Three strictly correlated electrons in a dot of 13 squares

In the continuous plane, the density ρ is constant on unit squares, listed with their lowest corners: A (1,0) 0.1, B (2,0) 0.15, C (1,1) 0.3, D (2,1) 0.4, E (3,1) 0.25, F (4,1) 0.05, G (1,2) 0.35, H (2,2) 0.5, J (3,2) 0.3, K (0,3) 0.05, L (1,3) 0.15, M (2,3) 0.25, P (3,3) 0.15. Pairs at distance d repel with w = 1/d. V is the least mean repulsion of any plan, a joint distribution of the 3 positions with density ρ.

Bounds on V are rounded outwards (lower ones down, upper ones up). Gaps come from the printed numbers.

With ∫rρ = (7.3, 6.6) and ∫r²ρ = 37.10, the mean d² of a pair is at most (37.10 − 96.85/3) ≈ 4.82, which would need a fixed centre of mass. As w is falling and convex in d², V ≥ 1.366.

A plan on cell centres becomes a continuous one, with the same distances, when all particles slide together across their cells. This one gives V ≤ 1.703:
probability | cells | d² | repulsion, rounded
0.1 | AHP | 5, 13, 2 | 0.447 + 0.277 + 0.707 = 1.431
0.1 | BHL | 4, 10, 2 | 0.500 + 0.316 + 0.707 = 1.523
0.05 | BHM | 4, 9, 1 | 0.500 + 0.333 + 1.000 = 1.833
0.1 | CEH | 4, 2, 2 | 0.500 + 0.707 + 0.707 = 1.914
0.1 | CEM | 4, 5, 5 | 0.500 + 0.447 + 0.447 = 1.394
0.05 | CFH | 9, 2, 5 | 0.333 + 0.707 + 0.447 = 1.487
0.05 | CHP | 2, 8, 2 | 0.707 + 0.354 + 0.707 = 1.768
0.25 | DGJ | 2, 2, 4 | 0.707 + 0.707 + 0.500 = 1.914
0.1 | DGM | 2, 4, 2 | 0.707 + 0.500 + 0.707 = 1.914
0.05 | DJL | 2, 5, 5 | 0.707 + 0.447 + 0.447 = 1.601
0.05 | EHK | 2, 13, 5 | 0.707 + 0.277 + 0.447 = 1.431

For a lower bound, take any plan and round each coordinate up or down at random, independently and without bias, to a mesh of spacing h. That adds a variance of h²/6 on average, so if w″ ≤ κ the repulsion rises by at most κh²/6 for each pair and axis, or κh² in all. Lowering 1/d to (3c² − d²)/(2c³) for d < c makes κ = 2/c³. Whatever the plan, each cell's weight goes equally to its corners, giving node occupations m. So for any potential u on the nodes, the rounded plan costs at least the mesh bound, Σmu + min(repulsion − Σu), minimized over all their configurations. For h = 1 and c = 2.1, with an optimal u rounded:
y = 0, x = 1, 2, 3: m = 0.025, 0.0625, 0.0375; u = 0.06, 0.146, 0.138
y = 1, x = 1, 2, 3, 4, 5: m = 0.1, 0.2375, 0.2, 0.075, 0.0125; u = 0.257, 0.439, 0.397, 0.214, 0.007
y = 2, x = 1, 2, 3, 4, 5: m = 0.1625, 0.3875, 0.3625, 0.15, 0.0125; u = 0.395, 0.633, 0.602, 0.34, 0.063
y = 3, x = 0, 1, 2, 3, 4: m = 0.0125, 0.1375, 0.3125, 0.3, 0.1125; u = 0.09, 0.352, 0.562, 0.55, 0.291
y = 4, x = 0, 1, 2, 3, 4: m = 0.0125, 0.05, 0.1, 0.1, 0.0375; u = 0, 0.165, 0.293, 0.291, 0.104
Rounded down, Σmu is 1.3142 and the minimum is 0.0507, with particles at (3, 1), (1, 2) and (3, 3).

Finer meshes, with upper bounds from sliding plans across cells of side h (the best of which stands for V in gap/V), give
h | nodes | c | mesh bound | κh², rounded up | V ≥ | V ≤ | gap/V | time
1 | 23 | 2.1 | 1.364 | 0.216 | 1.148 | 1.703 | 36% | 0.02 s
1/2 | 71 | 1.8 | 1.466 | 0.086 | 1.380 | 1.569 | 12% | 0.09 s
1/3 | 145 | 1.7 | 1.492 | 0.046 | 1.446 | 1.551 | 6.8% | 0.5 s
1/4 | 245 | 1.7 | 1.496 | 0.026 | 1.470 | 1.546 | 4.9% | 2 s
1/6 | 523 | 1.6 | 1.513 | 0.014 | 1.499 | 1.542 | 2.8% | 22 s

Averages over the finest plan (uncertified):
one electron in | the others' centre | nearest neighbour
A, around (1.5, 0.5) | (2.7, 2.7) | 2.1
B, around (2.5, 0.5) | (2.4, 2.7) | 1.9
C, around (1.5, 1.5) | (2.9, 2.5) | 1.7
D, around (2.5, 1.5) | (2.4, 2.8) | 1.6
E, around (3.5, 1.5) | (2.0, 2.5) | 1.7
F, around (4.5, 1.5) | (2.1, 2.3) | 2.4
G, around (1.5, 2.5) | (3.0, 2.1) | 1.6
H, around (2.5, 2.5) | (2.3, 1.9) | 1.6
J, around (3.5, 2.5) | (1.9, 2.0) | 1.7
K, around (0.5, 3.5) | (2.6, 1.9) | 2.4
L, around (1.5, 3.5) | (2.6, 1.7) | 1.9
M, around (2.5, 3.5) | (2.5, 1.7) | 1.7
P, around (3.5, 3.5) | (2.2, 1.8) | 1.9